An exciton on an ionized donor in a cavity of radius 4: a lower bound from the local energy, built term by term

Particles 1 and 2 move with masses 1 and 1 and charges −1 and 1, around a fixed particle 3 of charge 1. The distances of 1 and 2 from 3 are a and b, and from each other u. Throughout, ∇² stands for Σ∇ᵢ²/mᵢ and ∇f·∇g for Σ∇ᵢf·∇ᵢg/mᵢ, summed over the moving particles. A hard wall confines them to a ≤ 4 and b ≤ 4. E is the ground-state energy. In units with ħ = 1, in which the Coulomb energy of unit charges at unit distance is 1,
  H = −∇²/2 + V, with V = −1/a + 1/b − 1/u.
A large variational calculation gives E ≈ −0.153766 (computed). The task is to prove a lower bound without a basis set.

The configurations are |a − b| ≤ u ≤ a + b, with a ≤ 4 and b ≤ 4. The cosines of the triangle's angles at 1, 2 and 3 are c₁ = (a² + u² − b²)/(2au), c₂ = (b² + u² − a²)/(2bu) and c = (a² + b² − u²)/(2ab). The lowest state is unique and has no nodes, so it is a function of a, b and u. With Δ = ∇²,
  |∇a|² = 1, |∇b|² = 1, |∇u|² = 2, ∇a·∇b = 0, ∇a·∇u = c₁, ∇b·∇u = c₂, Δa = 2/a, Δb = 2/b, Δu = 4/u.

The local energy of φ = exp(−S) is
  W = Hφ/φ = V + ΔS/2 − |∇S|²/2.
For any state ψ of this form, integration by parts gives ⟨ψ|H − W|ψ⟩ = ∫|∇ψ − ψ∇φ/φ|²/2 ≥ 0, so E ≥ inf W (Barta's inequality). Here S must be finite inside the region. It may have cusps, but no kink across a surface, which would add a delta function to W. W is concave in the coefficients of S, so optimizing them is a convex problem with one constraint for each configuration, and only a few constraints are active. Adding a multiple of f to S changes W at the rate Δf/2 − ∇S·∇f. It can raise the best bound by at most its coefficient times the sum of these rates, weighted by the active constraints' Lagrange multipliers. Limits are for ε → 0⁺. Where W diverges, the constraint is that its leading coefficient is not negative, and the rates are those of that coefficient. The rates use the printed coefficients. Multipliers and optimized values are only computed. The multipliers add up to 1, apart from those where W diverges, and negligible ones are left out. “Proved” means that W ≥ the bound, with its denominators cleared, was verified rigorously for all configurations by Bernstein subdivision. Proved bounds are rounded down, and the gaps and their percentages come from the bounds and E as printed.

Start with S = αa + βb + γu + δ ln(16 − a²) + η ln(16 − b²), for which
  W = (α − 1)/a + (β + 1)/b + (2γ − 1)/u − γ² − 3δ/(16 − a²) − 2δa²/(16 − a²)² − 3η/(16 − b²) − 2ηb²/(16 − b²)² − (α − 2δa/(16 − a²))²/2 − (β − 2ηb/(16 − b²))²/2 − γc₁(α − 2δa/(16 − a²)) − γc₂(β − 2ηb/(16 − b²)).
With η = −1, δ = 0, γ = 0.5, β = −0.34 and α = 1, E ≥ −0.65 is proved, which leaves a gap of 0.50 to the computed E.
At the optimum, the active constraints are:
  (1) a = 2.9, b = 2.6, u = 5.5 (in line on opposite sides of 3): multiplier 0.78
  (2) a = 3.32, b = 1.66, u = 1.66 (in line on the same side of 3): multiplier 0.22
  (3) a = ε, b = 1 + ε, u = 1 (particle 1 at 3, in line on the same side of 3): εW → α − 1, multiplier 1.2
  (4) a = 4 − ε, b = 3 − ε, u = 1 (particle 1 at the wall, in line on the same side of 3): ε²W → −δ²/2 − δ/2, multiplier 0.95
  (5) a = 1, b = 1, u = ε (particles 1 and 2 together): εW → 2γ − 1, multiplier 0.82
  (6) a = 3 − ε, b = 4 − ε, u = 1 (particle 2 at the wall, in line on the same side of 3): ε²W → −η²/2 − η/2, multiplier 0.3
Constraint (1) lies on a = b + ℓ, u = 2b + ℓ for some ℓ, where
  W = (β + 1)/b − 3η/(16 − b²) − 2ηb²/(16 − b²)² + (2γ − 1)/(2b + ℓ) − 3δ/((4 + b + ℓ)(4 − b − ℓ)) − 2δ(b + ℓ)²/((4 + b + ℓ)²(4 − b − ℓ)²) + (α − 1)/(b + ℓ) − (α + γ − 2δ(b + ℓ)/((4 + b + ℓ)(4 − b − ℓ)))²/2 − (β + γ − 2ηb/(16 − b²))²/2.

Each new term comes from a scan of simple ones, with constants sized from the variational wave function. Every candidate in turn is added, with all the coefficients roughly optimized, and one is picked by how much of the gap it closes, with a penalty for a long Δf. The other candidates shown are sampled afterwards, favouring those that gain, but leaving out any that beat it or nearly tie. Pairs of the candidates shown are tried too, though some may be skipped. A pair is kept only if it looks clearly better than those tried that include the term picked and have no tiny coefficient. The search also tries dropping a term that it added earlier, or changing any constant in it. These tries are reported only when they are adopted.

Round 1. About 200 candidates are tried for a term ζf, including these:
  f = ln(20 + a² + u²), Δf = 2(180 + 5a² + 2b² + 3u²)/(20 + a² + u²)².
  f = (a − b)²/(1 + u)², Δf = 4(a − b)/(a(1 + u)²) − 4(a − b)/(b(1 + u)²) + 4/(1 + u)² − 8(a − b)²/(u(1 + u)³) + 8(a − b)(c₂ − c₁)/(1 + u)³ + 12(a − b)²/(1 + u)⁴.
  f = u²/(10 + a + b)², Δf = 12/(10 + a + b)² − 4u²/(a(10 + a + b)³) − 4u²/(b(10 + a + b)³) − 8u(c₁ + c₂)/(10 + a + b)³ + 12u²/(10 + a + b)⁴.
  f = au/(1 + a + u)², Δf = 4a/(u(1 + a + u)²) + 2u/(a(1 + a + u)²) + 2c₁/(1 + a + u)² − 4a(4 + c₁)/(1 + a + u)³ − 4u(2 + c₁)/(1 + a + u)³ + 6au(3 + 2c₁)/(1 + a + u)⁴.
  f = ln(2 + a² + b²), Δf = 12/(2 + a² + b²) − 4a²/(2 + a² + b²)² − 4b²/(2 + a² + b²)².
With all the coefficients optimized again:
  f | rates at (1), (2), (3), (4), (5), (6) | weighted sum | best ζ | bound
  ln(20 + a² + u²) | −0.47, −0.28, 0, 0, 0, 0 | −0.43 | −2.1 | −0.36
  (a − b)²/(1 + u)² | 0.037, −0.96, −0.5, 0, 0, 0 | −0.78 | no gain (meaning under about 1% of what is left to gain)
  u²/(10 + a + b)² | −0.061, −0.0038, −0.0015, 0, 0, 0 | −0.050 | −9.3 | −0.43
  au/(1 + a + u)² | −0.023, −0.062, 0.25, 0, 0.5, 0 | 0.68 | no gain
  ln(2 + a² + b²) | −0.48, −0.24, 0, 0, 0, 0 | −0.43 | −0.17 | −0.64
Keep ln(20 + a² + u²), so that S = αa + βb + γu + δ ln(16 − a²) + η ln(16 − b²) + ζ ln(20 + a² + u²).
With ζ = −2, η = −0.98, δ = −0.3, γ = 0.57, β = 0.02 and α = 1.13, E ≥ −0.37 is proved, which leaves a gap of 0.22.
At the optimum, the active constraints are:
  (1) a = 1.3, b = 2.2, u = 1.8 (55° apart as seen from 3): multiplier 0.394
  (2) a = 0.5, b = 1.88, u = 2.38 (in line on opposite sides of 3): multiplier 0.39
  (3) a = 2.53, b = 1.91, u = 0.62 (in line on the same side of 3): multiplier 0.2
  (4) a = 3.3, b = 3, u = 6.3 (in line on opposite sides of 3): multiplier 0.009
  (5) a = 3.16, b = 3.85, u = 0.69 (in line on the same side of 3): multiplier 0.007

Round 2. About 200 candidates are tried for a term κf, including these:
  f = bu, Δf = 4b/u + 2u/b + 2c₂.
  f = au/(a + b + u), Δf = (a⁴ + 4a³b − 2a³u + 4a²b² − a²u² − 2ab²u − b⁴ + 3b²u² + 2bu³)/(abu(a + b + u)²).
  f = ln(3 + a + b − u), Δf = 2/(a(3 + a + b − u)) + 2/(b(3 + a + b − u)) − 4/(u(3 + a + b − u)) − 2(2 − c₁ − c₂)/(3 + a + b − u)².
  f = ab/(a + b), Δf = 2(a⁴ + b⁴)/(ab(a + b)³).
  f = (a − b)²/(5 + u)², Δf = 4(a − b)/(a(5 + u)²) − 4(a − b)/(b(5 + u)²) + 4/(5 + u)² − 8(a − b)²/(u(5 + u)³) + 8(a − b)(c₂ − c₁)/(5 + u)³ + 12(a − b)²/(5 + u)⁴.
With all the coefficients optimized again:
  f | rates at (1), (2), (3), (4), (5) | weighted sum | best κ | bound
  bu | 0.93, −0.76, 2.6, −11, −17 | 0.37 | no gain
  au/(a + b + u) | −0.11, 0.27, 0.64, −0.66, −1.3 | 0.17 | 0.49 | −0.285
  ln(3 + a + b − u) | −0.18, 0.56, −0.34, 0.11, −0.39 | 0.078 | 0.33 | −0.345
  ab/(a + b) | −0.26, 0.17, −0.078, −0.56, −1.5 | −0.067 | −0.19 | −0.350
  (a − b)²/(5 + u)² | 0.037, 0.014, −0.035, 0.014, −0.22 | 0.012 | no gain
Keep au/(a + b + u), so that S = αa + βb + γu + δ ln(16 − a²) + η ln(16 − b²) + ζ ln(20 + a² + u²) + κau/(a + b + u).
With κ = 0.5, ζ = −0.75, η = −0.99, δ = −0.3, γ = 0.296, β = −0.02 and α = 0.82, E ≥ −0.291 is proved, which leaves a gap of 0.14.
At the optimum, the active constraints are:
  (1) a = 1.19, b = 1.73, u = 0.99 (34° apart as seen from 3): multiplier 0.4495
  (2) a = 0.62, b = 2.1, u = 2.72 (in line on opposite sides of 3): multiplier 0.39
  (3) a = 3.2, b = 2.6, u = 5.8 (in line on opposite sides of 3): multiplier 0.16
  (4) a = 3.56, b = 3.96, u = 0.4 (in line on the same side of 3): multiplier 0.0005
  (5) a = ε, b = 1.6ε, u = 0.6ε (both at 3, in line on the same side of 3): εW → α + 5β/8 + 10γ/3 + 3097κ/6144 − 49/24, multiplier 0.007

Round 3. About 200 candidates are tried for a term νf, including these:
  f = b², Δf = 6.
  f = b⁴, Δf = 20b².
  f = abu/(2 + a + b + u)².
  f = ln(1 + a − b + u), Δf = 2/(a(1 + a − b + u)) − 2/(b(1 + a − b + u)) + 4/(u(1 + a − b + u)) − 2(2 + c₁ − c₂)/(1 + a − b + u)².
With all the coefficients optimized again:
  f | rates at (1), (2), (3), (4), (5) | weighted sum | best ν | bound
  b² | 1.4, 0.95, −0.62, −200, 0 | 0.80 | 0.061 | −0.259
  b⁴ | 20, 26, 19, −6100, 0 | 19 | 0.0014 | −0.273
  abu/(2 + a + b + u)² | 0.014, 0.0082, −0.097, −2.7, 0 | −0.0074 | −0.76 | −0.282
  ln(1 + a − b + u) | 0.45, −0.64, −0.40, 5.0, 3.7 | −0.083 | no gain
Keep b², so that S = αa + βb + γu + δ ln(16 − a²) + η ln(16 − b²) + ζ ln(20 + a² + u²) + κau/(a + b + u) + νb².
With ν = 0.06, κ = 0.46, ζ = −0.94, η = −0.88, δ = −0.2, γ = 0.34, β = −0.27 and α = 0.86, E ≥ −0.264 is proved, which leaves a gap of 0.11.
At the optimum, the active constraints are:
  (1) a = 0.74, b = 1.86, u = 1.97 (87° apart as seen from 3): multiplier 0.61
  (2) a = 3.19, b = 3.07, u = 6.26 (in line on opposite sides of 3): multiplier 0.16
  (3) a = 2.12, b = 1.44, u = 0.68 (in line on the same side of 3): multiplier 0.12
  (4) a = 2.77, b = 3.55, u = 0.78 (in line on the same side of 3): multiplier 0.06
  (5) a = 0.6, b = 2, u = 2.6 (in line on opposite sides of 3): multiplier 0.05
  (6) a = ε, b = 1.8ε, u = 0.8ε (both at 3, in line on the same side of 3): εW → α + 5β/9 + 5γ/2 + 883κ/2916 − 61/36, multiplier 0.067

Round 4. About 190 candidates are tried for a term τf, including these:
  f = ab/(20 + a + b + u), Δf = 2a/(b(20 + a + b + u)) + 2b/(a(20 + a + b + u)) − 2a(2 + c₂)/(20 + a + b + u)² − 4ab/(u(20 + a + b + u)²) − 2b(2 + c₁)/(20 + a + b + u)² + 4ab(2 + c₁ + c₂)/(20 + a + b + u)³.
  f = a²/(b + u), Δf = 6/(b + u) − 2a²/(b(b + u)²) − 4a²/(u(b + u)²) − 4ac₁/(b + u)² + 2a²(3 + 2c₂)/(b + u)³.
  f = 1/(5 + b + u), Δf = −2/(b(5 + b + u)²) − 4/(u(5 + b + u)²) + 2(3 + 2c₂)/(5 + b + u)³.
  f = a³, Δf = 12a.
  f = u²/(10 + a + b)².
  f = ln(2 + (b − u)²), Δf = 4(b − u)/(b(2 + (b − u)²)) − 8(b − u)/(u(2 + (b − u)²)) + 2(3 − 2c₂)/(2 + (b − u)²) + 4(2c₂ − 3)(b − u)²/(2 + (b − u)²)².
  f = 1/(10 + b + u), Δf = −2/(b(10 + b + u)²) − 4/(u(10 + b + u)²) + 2(3 + 2c₂)/(10 + b + u)³.
With all the coefficients optimized again:
  f | rates at (1), (2), (3), (4), (5), (6) | weighted sum | best τ | bound
  ab/(20 + a + b + u) | 0.019, −0.15, 0.038, −0.21, 0.030, 0 | −0.019 | −0.74 | −0.250
  a²/(b + u) | 0.38, −0.30, −4.0, 1.6, 0.31, 1.3 | −0.098 | no gain
  1/(5 + b + u) | 0.0045, 0.016, −0.043, 0.025, 0.014, −0.12 | −0.0057 | −3.0 | −0.251
  a³ | 2.7, −23, −4.7, 7.6, 2.3, 0 | −2.0 | −0.016 | −0.243
  u²/(10 + a + b)² | 0.0083, −0.070, 0.020, 0.011, −0.028, 0 | −0.0045 | −2.8 | −0.252
  ln(2 + (b − u)²) | 0.55, −0.79, 1.0, −1.6, −0.19, 0 | 0.22 | 0.0092 | −0.258
  1/(10 + b + u) | 0.00080, 0.0085, −0.015, 0.0095, 0.0054, −0.031 | −0.0012 | −11 | −0.252
Keep a³, so that S = αa + βb + γu + δ ln(16 − a²) + η ln(16 − b²) + ζ ln(20 + a² + u²) + κau/(a + b + u) + νb² + τa³.
With τ = −0.016, ν = 0.07, κ = 0.45, ζ = −1.04, η = −0.86, δ = −0.99, γ = 0.364, β = −0.292 and α = 0.823, E ≥ −0.245 is proved, which leaves a gap of 0.091.
At the optimum, the active constraints are:
  (1) a = 1.13, b = 2, u = 1.81 (64° apart as seen from 3): multiplier 0.44
  (2) a = 0.64, b = 2.12, u = 2.76 (in line on opposite sides of 3): multiplier 0.31
  (3) a = 2.04, b = 1.34, u = 0.7 (in line on the same side of 3): multiplier 0.12
  (4) a = 2.3, b = 3.5, u = 1.2 (in line on the same side of 3): multiplier 0.09
  (5) a = 3.44, b = 3.24, u = 6.68 (in line on opposite sides of 3): multiplier 0.04
  (6) a = 0.8ε, b = 1.8ε, u = ε (both at 3, in line on the same side of 3): εW → 5α/4 + 5β/9 + 2γ + 1307κ/5832 − 61/36, multiplier 0.09

Round 5. About 190 candidates are tried for a term ξf, including these:
  f = ln(1 + b), Δf = 2/(b(1 + b)) − 1/(1 + b)².
  f = (u − a)²/(1 + a + u)², Δf = −4(u − a)/(a(1 + a + u)²) + 8(u − a)/(u(1 + a + u)²) + 2(3 − 2c₁)/(1 + a + u)² − 4(u − a)²/(a(1 + a + u)³) − 8(u − a)²/(u(1 + a + u)³) − 8(u − a)/(1 + a + u)³ + 6(3 + 2c₁)(u − a)²/(1 + a + u)⁴.
  f = b⁴.
  f = abu/(2 + a + b + u)³.
  f = au/(1 + a + u), Δf = 4a/(u(1 + a + u)) + 2u/(a(1 + a + u)) + 2c₁/(1 + a + u) − 2a(4 + c₁)/(1 + a + u)² − 2u(2 + c₁)/(1 + a + u)² + 2au(3 + 2c₁)/(1 + a + u)³.
With all the coefficients optimized again:
  f | rates at (1), (2), (3), (4), (5), (6) | weighted sum | best ξ | bound
  ln(1 + b) | −0.044, −0.054, 0.43, −0.44, −0.27, 0.56 | 0.016 | 0.26 | −0.240
  (u − a)²/(1 + a + u)² | 0.18, −0.090, −0.067, 0.30, 0.017, 0 | 0.071 | 0.11 | −0.237
  b⁴ | 25, 27, 22, −250, −80, 0 | −3.7 | −0.00078 | −0.241
  abu/(2 + a + b + u)³ | −0.0063, −0.0016, −0.0026, −0.0067, −0.0043, 0 | −0.0044 | −7.8 | −0.222
  au/(1 + a + u) | −0.14, 0.077, 0.27, −0.32, −1.2, 0 | −0.082 | −0.22 | −0.230
Keep abu/(2 + a + b + u)³, so that S = αa + βb + γu + δ ln(16 − a²) + η ln(16 − b²) + ζ ln(20 + a² + u²) + κau/(a + b + u) + νb² + τa³ + ξabu/(2 + a + b + u)³.
With ξ = −8, τ = −0.012, ν = 0.06, κ = 0.6, ζ = −1, η = −0.92, δ = −0.65, γ = 0.35, β = −0.293 and α = 0.85, E ≥ −0.225 is proved, which leaves a gap of 0.071.

So far, S = 0.85a − 0.293b + 0.35u − 0.65 ln(16 − a²) − 0.92 ln(16 − b²) − ln(20 + a² + u²) + 0.6au/(a + b + u) + 0.06b² − 0.012a³ − 8abu/(2 + a + b + u)³
gives E ≥ −0.225. The gap is 14% of the first one. Optimized, all the terms give −0.222, and leaving out one that was added earlier would give:
  without ln(20 + a² + u²): −0.45
  without au/(a + b + u): −0.316
  without b²: −0.259
  without a³: −0.245

The search went further. Those steps are left out, as each gained little or was not proved, but they did lead to a better bound. The best one proved is E ≥ −0.215, which leaves a gap of 0.061, and comes from
  S = 0.844a − 0.273b + 0.344u − 0.69 ln(16 − a²) − 0.95 ln(16 − b²) − ln(20 + a² + u²) + 0.61au/(a + b + u) + 0.06b² − 0.01a³ − 8abu/(2 + a + b + u)³ − 0.001a²b².